A two-dimensional exciton near a dielectric interface

At the distance d = 3 begins a medium with 1/9 times the permittivity, so v = 1/r + 0.8/√(r² + 36). In excitonic units the relative motion in the continuum plane has H = −½∇² + V, with V = −v. Enclose E, the lowest level with angular momentum m = 3.

Bounds are rounded outwards (lower ones down, upper ones up), and coefficients so as to lower each tangent and raise the parabola. Gaps and percentages come from the printed numbers.

On radial functions, with measure r dr, H = −½(d²/dr² + (1/r)d/dr) + 4.5/r² + V. Near 0, v ≈ 1/r + 2/15, and far out v ≈ 1.8/r − 14.4/r³. Since V ≥ −1.8/r, the Coulomb level with no nodes, n = 7/2, gives E ≥ −1.8²/(2·3.5²) = −162/1225. V is convex in 1/r, so it lies above its tangent at r = 8.6, −0.025 − 1.442/r. Hence E ≥ −0.025 − 1.442²/(2·3.5²) ≥ −0.1099. V is concave in r², so it lies below the parabola −0.2438 + 0.0007523r² that touches at r = 10. Its frequency is ω = √0.0015046, so E ≤ −0.2438 + 4ω ≤ −0.0886.

The positive function ψ = r³ (r + 4.3)^(0.731) exp(−0.46r) has
  Hψ/ψ = V − 0.1058 + 1.015/r + 0.93126/(r + 4.3) + 0.0983195/(r + 4.3)².
Interval arithmetic shows that this exceeds −0.108 everywhere, so by Barta's theorem E does too.
Some values, each from the unrounded v:
r | r·v | V | tangent | parabola | Hψ/ψ
0.3 | 1.04 | −3.47 | −4.83 | −0.244 | 0.0181
1 | 1.13 | −1.13 | −1.47 | −0.243 | −0.0431
2 | 1.25 | −0.626 | −0.746 | −0.241 | −0.0745
5 | 1.51 | −0.302 | −0.313 | −0.225 | −0.104
7 | 1.61 | −0.230 | −0.231 | −0.207 | −0.107
10 | 1.69 | −0.169 | −0.169 | −0.169 | −0.107
20 | 1.77 | −0.0883 | −0.0971 | 0.0571 | −0.105
50 | 1.79 | −0.0359 | −0.0538 | 1.64 | −0.104

Temple's E ≥ ⟨H⟩ − variance/(ρ − ⟨H⟩) needs a floor ρ under all but one level of m = 3. The tangent at r = 13, with n = 9/2, gives −0.0099 − 1.599²/(2·4.5²) ≥ −0.0731. That is used as ρ. The trial φ = r³ (1 + (34/175)r)exp(−0.48r) has Hφ = r³ (482/4375 − (2448/109375)r)exp(−0.48r) + (V + 1/r)φ, so ⟨H⟩ ≈ 0.083842 − 0.190296 = −0.106454, the first term being kinetic, with variance 3.88e-6. Subtracting 3.88e-6/0.0334 gives E ≥ −0.1066.

Lehmann's and Ritz's bounds from r³ (1 + (α − 2/7)r)exp(−αr), with a geometric sequence of α chosen afresh in each row. The moments (uncertified) are Ritz's, and the variance is that of the mixture with the highest Temple bound. Gaps are relative to the binding at the best upper bound.
functions | first α | ratio | ⟨r⟩ | ⟨v⟩ | variance | lower | upper | gap/binding | seconds, given the α
1 | 0.48 | – | 9.66 | 0.190 | 3.9e-6 | −0.10658 | −0.10645 | 0.0012 | 0.006
2 | 0.39 | 1.2 | 9.78 | 0.188 | 1.9e-6 | −0.106514 | −0.106477 | 3.5e-4 | 0.007
3 | 0.46 | 1.2 | 9.78 | 0.188 | 1.2e-8 | −0.10648289 | −0.10648269 | 1.9e-6 | 0.009
5 | 0.4 | 1.2 | 9.78 | 0.188 | 1.5e-9 | −0.106482839 | −0.106482804 | 3.3e-7 | 0.01

So −0.106482839 ≤ E ≤ −0.106482804. Half of the variance comes from r < 3.7 with one function, and from r < 10 with 5. Relative to the binding energy, the earlier lower bounds fall short of the best upper one by 24% (Coulomb), 3.2% (tangent) and 1.4% (Barta).

Some low levels:
m, level | tangent | parabola | lower | upper
0, 1 | −2.138 | −0.631 | −2.13266 | −2.13265
1, 1 | −0.3476 | −0.2375 | −0.34126 | −0.34125
0, 2 | −0.3476 | −0.1379 | −0.33757 | −0.33756
2, 1 | −0.1777 | −0.1379 | −0.17134 | −0.17133
1, 2 | −0.1777 | −0.0886 | −0.16211 | −0.16210
0, 3 | −0.1777 | −0.0605 | −0.15905 | −0.15904
So 2p lies at least 0.00368 below 2s, with which 1/r makes it degenerate. The first two s levels' upper bounds give binding energies in the ratio 6.3, against 9 for 1/r.